Ising model on the pyrochlore lattice, with J₁, J₂, J₃, J₃′, J₅ and J₆

The infinite pyrochlore lattice has sites (0,0,0), (1,1,0), (1,0,1), (0,1,1), repeated with periods (2,2,0), (2,0,2) and (0,2,2), with metric R² = x² + y² + z². Each site has a spin σ = ±1, and H = Σ J σᵢσⱼ, counting each pair once, with couplings labelled by symmetry class.

class | R² | example | pairs per site
1 | 2 | (0,0,0) to (1,1,0) | 3
2 | 6 | (0,0,0) to (2,−1,1) | 6
3 | 8 | (0,0,0) to (−2,2,0), no site at its midpoint | 3
3′ | 8 | (0,0,0) to (2,2,0), a site at its midpoint | 3
5 | 14 | (0,0,0) to (3,2,1) | 12
6 | 16 | (0,0,0) to (4,0,0) | 3

Bound the ground-state energy per site, E₀, for (J₁, J₂, J₃, J₃′, J₅, J₆) = (−3, 2, −2, 1, 1, 1), (6, 4, 2, 3, 3, −2), (3, 1, 1, 1, −1, −1) and (20, 7, 3, −8, −5, 3).

With spatial averages C = ⟨σᵢσⱼ⟩, the energy per site is E = 3J₁C₁ + 6J₂C₂ + 3J₃C₃ + 3J₃′C₃′ + 12J₅C₅ + 3J₆C₆. An inequality that holds in every state of a small cluster can be averaged over all the cluster's symmetry images. That makes it a linear constraint on these moments in any configuration, periodic or not. Below, a, b, c, … are the values on a cluster's sites, in order, and brackets give the classes of their pairs. Each step adds a constraint that the last optimum violates, and minimizes E again. The steps were picked from a wider search, with the final certificate known.

For (−3, 2, −2, 1, 1, 1), E = −9C₁ + 12C₂ − 6C₃ + 3C₃′ + 12C₅ + 3C₆. Term by term, E ≥ −45 at the moments (C₁, C₂, C₃, C₃′, C₅, C₆) = (1, −1, 1, −1, −1, −1).
On the triangle a (0,0,0), b (−2,2,0), c (1,0,1) [ac in class 1; ab in 3; bc in 5], ⟨(b+c−a)²⟩ = 3 − 2C₁ − 2C₃ + 2C₅ ≥ 1, as the sum is odd, so L₁ = 1 − C₁ − C₃ + C₅ ≥ 0. It was −2 at the last optimum; now linear programming gives E ≥ −33 at (1, −1, −1, −1, −1, −1).
On the triangle a (0,0,0), b (4,0,0), c (2,3,1) [ac, bc in 5; ab in 6], (a+b+c)² ≥ 1 gives L₂ = 1 + 2C₅ + C₆ ≥ 0. It was −2; now E ≥ −27 at (1, −1, 0, −1, 0, −1).
On a (2,0,−2), b (−1,−1,0), c (0,0,0), d (1,1,0), e (0,1,1) [bc, cd, ce, de in 1; ad, be in 2; ac in 3; bd in 3′; ab, ae in 5], ⟨(a+b−c+d+e)²⟩ = 5 − 4C₁ + 4C₂ − 2C₃ + 2C₃′ + 4C₅ ≥ 1, so L₃ = 2 − 2C₁ + 2C₂ − C₃ + C₃′ + 2C₅ ≥ 0. It was −3; now E ≥ −18 at (0, −1, 1, 1, 0, −1).
On a (1,1,0), b (2,2,0), c (1,0,1), d (3,2,1), e (2,0,2) [ab, ac, bd, ce in 1; ad, ae, bc, de in 2; be, cd in 3], ⟨(a−b−c+d+e)²⟩ = 5 − 8C₁ + 8C₂ − 4C₃ ≥ 1, so L₄ = 1 − 2C₁ + 2C₂ − C₃ ≥ 0. It was −2; now E ≥ −15 at (−1, −1, 1, −1, 0, −1).
On a (1,2,−1), b (0,0,0), c (1,1,0), d (3,2,1), e (2,0,2) [ac, bc in 1; ab, cd, ce, de in 2; ad, be in 3′; ae, bd in 5], ⟨(a+b+c+d+e)²⟩ = 5 + 4C₁ + 8C₂ + 4C₃′ + 4C₅ ≥ 1, so L₅ = 1 + C₁ + 2C₂ + C₃′ + C₅ ≥ 0. It was −3; now E ≥ −12 at (0, −1/2, 0, 1, −1, 1).
The certificate is E + 12 = (3/2)L₁ + 3L₂ + (3/2)L₃ + 3L₄ + (3/2)L₅, in which no term is negative. From above, a search of periodic cells suggests σ = −1 only at (0,0,0), (−2,2,0), (3,3,0), (1,0,1), (0,1,1), (3,2,1), (2,3,1), (0,−2,2), (1,−1,2), (−2,0,2), (−1,1,2), (0,−1,3), (−1,0,3), (2,1,3), (1,2,3), (1,1,4), with periods (4,4,0), (4,0,4), (0,4,4) (32-site cell). Per cell 48 of 96, 96 of 192, 0 of 96, 96 of 96, 192 of 384 and 96 of 96 pairs are antiparallel, and the moments are (0, 0, 1, −1, 0, −1), so E₀ = −12.
Relative to the ordering energy (a uniformly random configuration’s energy minus this one’s), 12, the gap went 275%, 175%, 125%, 50%, 25%, 0, and dropping one constraint reopens it to 8.3% (L₁), 50% (L₂), 25% (L₃), 50% (L₄) or 25% (L₅). The simpler choice of σ = −1 only where x + y − z ≡ 0, 6 mod 8 (8-site cell) has moments (1/2, 0, 0, 0, 0, −1), so the certificate's nonzero terms are L₁ = 1/2, L₃ = 1 and L₅ = 3/2, and it lies (3/2)·(1/2) + (3/2)·1 + (3/2)·(3/2) = 9/2 above the lower bound.

For (6, 4, 2, 3, 3, −2), E = 18C₁ + 24C₂ + 6C₃ + 9C₃′ + 36C₅ − 6C₆. With L₁ to L₅, E ≥ −57 at (−1, 0, −1, 1, −1, 1).
On (3,1,−2), (0,0,0), (2,3,1) [all pairs in class 5], (a+b+c)² ≥ 1 gives L₆ = 1 + 3C₅ ≥ 0. It was −2; now E ≥ −41 at (−1, −1/3, −1, 1, −1/3, 1).
On (0,0,0), (1,1,0), (1,0,1) [all pairs in class 1], (a+b+c)² ≥ 1 gives L₇ = 1 + 3C₁ ≥ 0. It was −2; now E ≥ −37 at (−1/3, −2/3, −1, 1, −1/3, 1).
On (2,2,0), (1,0,1), (3,1,2) [all pairs in class 2], (a+b+c)² ≥ 1 gives L₈ = 1 + 3C₂ ≥ 0. It was −1; now E ≥ −35 at (−1/3, −1/3, −1, 1/3, −1/3, 1).
On (0,0,0), (−2,2,0), (−2,0,2) [all pairs in class 3], (a+b+c)² ≥ 1 gives L₉ = 1 + 3C₃ ≥ 0. It was −2; now E ≥ −31 at (−1/3, −1/3, −1/3, 1/3, −1/3, 1).
On a (1,1,0), b (2,2,0), c (1,0,1), d (3,2,1), e (2,0,2), f (3,1,2), g (0,3,3) [ab, ac, bd, ce, df, ef in 1; ad, ae, bc, bf, cf, de in 2; af, be, cd in 3; ag, bg, cg, dg, eg, fg in 5], ⟨(a+b+c+d+e+f+g)²⟩ = 7 + 12C₁ + 12C₂ + 6C₃ + 12C₅ ≥ 1, so L₁₀ = 1 + 2C₁ + 2C₂ + C₃ + 2C₅ ≥ 0. It was −4/3; now E ≥ −27 at (−1/3, 1/3, −1/3, −1, −1/3, 1).
On (0,0,0), (2,2,0), (2,0,2) [bc in 3; ab, ac in 3′], (a+b+c)² ≥ 1 gives L₁₁ = 1 + C₃ + 2C₃′ ≥ 0. It was −4/3; now E ≥ −77/3 at (−1/3, 1/9, 1/9, −5/9, −1/3, 1).
On (0,0,0), (4,0,0), (2,2,0) [bc in 3; ac in 3′; ab in 6], (a−b+c)² ≥ 1 gives L₁₂ = 1 − C₃ + C₃′ − C₆ ≥ 0. It was −2/3; now E ≥ −25 at (1/3, −1/3, −1/3, −1/3, −1/3, 1).
The certificate is E + 25 = (3/2)L₄ + 5L₆ + (1/2)L₉ + (21/2)L₁₀ + (3/2)L₁₁ + 6L₁₂. Take σ = −1 only where y ≡ 0, 1 mod 4 (8-site cell). Per cell 8 of 24, 32 of 48, 16 of 24, 16 of 24, 64 of 96 and 0 of 24 pairs are antiparallel, which matches the optimum, so E₀ = −25.
Relative to the ordering energy, 25, the gap went 128%, 64%, 48%, 40%, 24%, 8.0%, 2.7%, 0, and dropping one constraint reopens it to 32% (L₆), 24% (L₁₀) or 2.7% (L₁₂). Dropping just L₄, L₉ or L₁₁ costs nothing. For general couplings the multipliers are (6J₂ − 3J₁)/4 on L₄, (8J₅ − J₁ − 2J₂)/2 on L₆, (2J₃ − J₁ − J₃′ − 3J₆)/2 on L₉, (3J₁ + 6J₂)/4 on L₁₀, (3J₃′ + 3J₆)/2 on L₁₁ and −3J₆ on L₁₂. Varying J₅ alone, the proof holds for J₅ ≥ 7/4.

For (3, 1, 1, 1, −1, −1), E = 9C₁ + 6C₂ + 3C₃ + 3C₃′ − 12C₅ − 3C₆. With L₁ to L₁₂, E ≥ −22 at (−1/3, −1/3, −1/3, −1/3, 1, 1).
On (0,0,0), (1,1,0), (3,−2,1) [ab in 1; ac, bc in 5], (a+b−c)² ≥ 1 gives L₁₃ = 1 + C₁ − 2C₅ ≥ 0. It was −4/3; now E ≥ −14 at (−1/3, −1/3, −1/3, −1/3, 1/3, 1).
On (0,0,0), (4,0,0), (3,2,1) [bc in 2; ac in 5; ab in 6], (b+c−a)² ≥ 1 gives L₁₄ = 1 + C₂ − C₅ − C₆ ≥ 0. It was −2/3; now E ≥ −12 at (−1/3, −1/3, −1/3, −1/3, 1/3, 1/3).
On a (0,0,0), b (1,1,0), c (2,2,0), d (1,0,1), e (0,1,1), f (2,0,2), g (0,2,2) [ab, ad, ae, bc, bd, be, de, df, eg in 1; bf, bg, cd, ce, dg, ef in 2; cf, cg, fg in 3; ac, af, ag in 3′], ⟨(a+b+c+d+e+f+g)²⟩ = 7 + 18C₁ + 12C₂ + 6C₃ + 6C₃′ ≥ 1, so L₁₅ = 1 + 3C₁ + 2C₂ + C₃ + C₃′ ≥ 0. It was −4/3; now E ≥ −10 at (−1/3, 1/3, −1/3, −1/3, 1/3, 1).
The certificate is E + 10 = (1/4)L₉ + (3/4)L₁₁ + (9/2)L₁₃ + 3L₁₄ + (3/2)L₁₅. Take σ = −1 only where 2x + y ≡ 0, 3 mod 4 (8-site cell). Per cell 16 of 24, 16 of 48, 16 of 24, 16 of 24, 32 of 96 and 0 of 24 pairs are antiparallel, which matches the optimum, so E₀ = −10.
Relative to the ordering energy, 10, the gap went 120%, 40%, 20%, 0, and dropping one constraint reopens it to 5.0% (L₉), 10% (L₁₁), 60% (L₁₃), 27% (L₁₄) or 20% (L₁₅). For general couplings the multipliers are (8J₃ − J₁ − J₂ − 4J₃′ − 2J₅)/8 on L₉, (12J₃′ − 3J₁ − 3J₂ − 6J₅)/8 on L₁₁, (3J₁ − 9J₂ − 18J₅)/4 on L₁₃, (9J₂ − 3J₁ − 6J₅)/2 on L₁₄, (3J₁ + 3J₂ + 6J₅)/4 on L₁₅ and (3J₁ − 9J₂ + 6J₅ − 6J₆)/2 on (1 − C₆). Varying J₃ alone, the proof holds for J₃ ≥ 3/4.

For (20, 7, 3, −8, −5, 3), E = 60C₁ + 42C₂ + 9C₃ − 24C₃′ − 60C₅ + 9C₆. With L₁ to L₁₅, E ≥ −90 at (−1/3, −1/3, −1/3, 1, 1/3, −1).
On (−2,−2,0), (0,0,0), (1,0,1) [bc in 1; ab in 3′; ac in 5], (b+c−a)² ≥ 1 gives L₁₆ = 1 + C₁ − C₃′ − C₅ ≥ 0. It was −2/3; now E ≥ −494/7 at (−1/7, −1/3, −1/3, 3/7, 3/7, −1).
On the sites of L₁₁, (b+c−a)² ≥ 1 gives L₁₇ = 1 + C₃ − 2C₃′ ≥ 0. It was −4/21; now E ≥ −70 at (−5/27, −1/3, −5/27, 11/27, 11/27, −1).
On (0,0,0), (4,0,0), (2,−1,1) [ac, bc in 2; ab in 6], (a+b+c)² ≥ 1 gives L₁₈ = 1 + 2C₂ + C₆ ≥ 0. It was −2/3; now E ≥ −64 at (−5/27, −1/3, −5/27, 11/27, 11/27, −1/3).
On the sites of L₁₀, ⟨(a+b+c+d+e+f−g)²⟩ = 7 + 12C₁ + 12C₂ + 6C₃ − 12C₅ ≥ 1, so L₁₉ = 1 + 2C₁ + 2C₂ + C₃ − 2C₅ ≥ 0. It was −28/27; now E ≥ −56 at (−1/3, −1/3, 1, 1/3, 1/3, −1/3).
On a (3,0,−1), b (2,1,−1), c (2,−2,0), d (3,−1,0), e (0,0,0), f (1,1,0), g (2,2,0), k (2,−1,1), l (0,1,1), m (1,−1,2), o (2,0,2), add these lines, whose means follow the arrows:
  3(ab + ad + bg + cd) + 2(el + mo) + bf + ck + dk + fg − (fl + km) → 18C₁
  3(ac + ag + bd + lm) + 2(em + lo) + af + ak − (ek + fo) − 2(be + do) − 3(cm + gl) → 6C₂
  bk + df − 2(ce + go) → −2C₃
  eo − (fm + kl) − 2(co + eg) − 3(bl + dm) → −11C₃′
  −3(al + am + bm + cl + dl + gm) → −18C₅
  3cg → 3C₆
  3(bc + dg) + cf + gk − 2(ae + ao + bo + de) → 0, in a further class 4, with R² = 10
Over 2¹¹ states the least sum is −12, so L₂₀ = 12 + 18C₁ + 6C₂ − 2C₃ − 11C₃′ − 18C₅ + 3C₆ ≥ 0. It was −26/3; now E ≥ −40 at (−1/3, 0, −1/3, 1/3, 0, −1).
The certificate is E + 40 = L₁₇ + 3L₁₈ + 12L₁₉ + 2L₂₀. Take σ = −1 only at (0,0,0), (1,5,0), (1,0,1), (3,2,1), (2,3,1), (0,5,1), (0,2,2), (1,3,2), with periods (2,0,2), (2,4,−2), (−2,4,2) (16-site cell). Per cell 32 of 48, 48 of 96, 32 of 48, 16 of 48, 96 of 192 and 48 of 48 pairs are antiparallel, which matches the optimum, so E₀ = −40.
Relative to the ordering energy, 40, the gap went 125%, 76%, 75%, 60%, 40%, 0, and dropping one constraint reopens it to 2.7% (L₁₇), 5.0% (L₁₈), 29% (L₁₉) or 40% (L₂₀). The simpler choice of σ = −1 only where z ≡ 0 mod 2 (4-site cell) has moments (−1/3, −1/3, 1, 1, −1/3, 1), so the certificate's nonzero terms are L₁₈ = 4/3 and L₁₉ = 4/3, and it lies 3·(4/3) + 12·(4/3) = 20 above the lower bound.

The searches whose results were kept took 0.3 s, with candidate clusters and inequalities already listed.